A local energy with a node for a well between two plateaus

(a) A particle on the line has H = −d²/dx² + V with V = 9 tanh³x + 20 tanh²x (ħ²/2m = 1). E₀ < E₁ < … are its levels. Bound the excited level E₁.
(b) As in (a), with V = 9 tanh³x + 60 tanh²x.

Bounds are rounded outwards (lower ones down, upper ones up). Gaps and percentages come from the rounded numbers as printed.

(a) Put t = tanh x ∈ (−1, 1), so that t′ = 1 − t² and V = 9t³ + 20t², which tends to 11 on the left and 29 on the right.

Let ξ = P exp(−∫W dx) have one node. States that vanish at ξ's node form a subspace of codimension one, on which Barta's argument works on each side, so E₁ ≥ inf U with U = Hξ/ξ = V + W′ − W² + (2WP′ − P″)/P. W is chosen to cancel the pole, and primes mean d/dx.

Take P = t + 1/5 and W = 12t/5 + 17/25. Then
  2WP′ − P″ = −34t³/5 − 34t²/25 + 34t/5 + 34/25 = (34/5 − 34t²/5)(t + 1/5)
  V + W′ − W² = 9t³ + 296t²/25 − 408t/125 + 1211/625
  U = 9t³ + 126t²/25 − 408t/125 + 5461/625
  U − 8 = 9t³ + 126t²/25 − 408t/125 + 461/625 = (t + 1)[9(t − 11/50)² + 651/2500] + 26/625 ≥ 0
so E₁ ≥ 8.

Take P = t + 1/6 and W = t² + 14t/5 + 109/180. Then
  2WP′ − P″ = −2t⁴ − 38t³/5 + 71t²/90 + 38t/5 + 109/90 = (−2t³ − 109t²/15 + 2t + 109/15)(t + 1/6)
  V + W′ − W² = −t⁴ + 7t³/5 + 3667t²/450 − 313t/225 + 78839/32400
  U = −t⁴ − 3t³/5 + 397t²/450 + 137t/225 + 314279/32400
  U − 153/16 = (t + 1)[(1 − t)[(t + 3/10)² + 1/36] + 2/225] + 7/648 ≥ 0
so E₁ ≥ 153/16 > 9.562.

Upper bound. The eigenvalues of H on any two-dimensional subspace, its Ritz values, lie above E₀ and E₁ in turn. Take φ = e^(−x) (sech x)^(5/2) and the orthogonal χ = (t + 2/5)φ. Matrix elements are taken as (g, Hh) = ∫(g′h′ + Vgh). Averaging over the normalized φ², (n + 5)⟨tⁿ⁺¹⟩ = n⟨tⁿ⁻¹⟩ − 2⟨tⁿ⟩, so ⟨t⟩ = −2/5, ⟨t²⟩ = 3/10, ⟨t³⟩ = −1/5, ⟨t⁴⟩ = 13/80 and ⟨t⁵⟩ = −1/8. Then
  (φ, Hφ) = ⟨9t³ + 105t²/4 + 5t + 1⟩ = −9/5 + 63/8 − 2 + 1 = 203/40
  (φ, Hχ) = ⟨9t⁴ + 647t³/20 + 33t²/2 + t/2 − 3/5⟩ = 117/80 − 647/100 + 99/20 − 1/5 − 3/5 = −343/400
  (χ, Hχ) = ⟨9t⁵ + 789t⁴/20 + 786t³/25 + 3t² − 12t/5 + 9/25⟩ = −9/8 + 10257/1600 − 786/125 + 9/10 + 24/25 + 9/25 = 9741/8000
  ‖χ‖² = ⟨t² + 4t/5 + 4/25⟩ = 3/10 − 8/25 + 4/25 = 7/50
The Ritz values solve (E − 203/40)(E − 9741/1120) = 16807/3200, so E₀ ≤ 3085/448 − √((4057/2240)² + 16807/3200) < 3.966 and E₁ ≤ 3085/448 + √((4057/2240)² + 16807/3200) < 9.808.

So 9.562 ≤ E₁ ≤ 9.808, a gap of 4.2% of the spacing E₁ − E₀ (5.87). Numerically (uncertified) E₁ ≈ 9.7374. On the same scale the lower bounds 8.000 and 9.562 miss it by 30% and 3.0%, and the upper by 1.2%.

(b) Put t = tanh x ∈ (−1, 1), so that t′ = 1 − t² and V = 9t³ + 60t², which tends to 51 on the left and 69 on the right.

Take P = t + 1/20 and W = 6t + 7/20. Then
  2WP′ − P″ = −14t³ − 7t²/10 + 14t + 7/10 = (14 − 14t²)(t + 1/20)
  V + W′ − W² = 9t³ + 18t² − 21t/5 + 2351/400
  U = 9t³ + 4t² − 21t/5 + 7951/400
  U − 19 = 9t³ + 4t² − 21t/5 + 351/400 = (t + 1)[9(t − 5/18)² + 19/180] + 31/400 ≥ 0
so E₁ ≥ 19.

Upper bound. Take φ = e^(−x/4) sech⁶x and the orthogonal χ = (t + 1/24)φ. Averaging over the normalized φ², (n + 12)⟨tⁿ⁺¹⟩ = n⟨tⁿ⁻¹⟩ − (1/2)⟨tⁿ⟩, so ⟨t⟩ = −1/24, ⟨t²⟩ = 49/624, ⟨t³⟩ = −51/5824, ⟨t⁴⟩ = 43/2688 and ⟨t⁵⟩ = −3007/1118208. Then
  (φ, Hφ) = ⟨9t³ + 96t² + 3t + 1/16⟩ = −459/5824 + 98/13 − 1/8 + 1/16 = 43081/5824
  (φ, Hχ) = ⟨9t⁴ + 819t³/8 + 29t²/4 − 93t/16 − 95/384⟩ = 129/896 − 459/512 + 1421/2496 + 31/128 − 95/384 = −26335/139776
  (χ, Hχ) = ⟨9t⁵ + 439t⁴/4 + 769t³/64 − 27t²/2 − 95t/96 + 9025/9216⟩ = −9021/372736 + 18877/10752 − 39219/372736 − 441/416 + 95/2304 + 9025/9216 = 63365/39936
  ‖χ‖² = ⟨t² + t/12 + 1/576⟩ = 49/624 − 1/288 + 1/576 = 575/7488
The Ritz values solve (E − 43081/5824)(E − 1653/80) = 1206143/2609152, so E₀ ≤ 817097/58240 − √((386287/58240)² + 1206143/2609152) < 7.363 and E₁ ≤ 817097/58240 + √((386287/58240)² + 1206143/2609152) < 20.698.

So 19.000 ≤ E₁ ≤ 20.698, a gap of 13% of the spacing E₁ − E₀ (13.4). Numerically (uncertified) E₁ ≈ 20.6807. On the same scale the lower bound misses it by 13%, and the upper by 0.13%.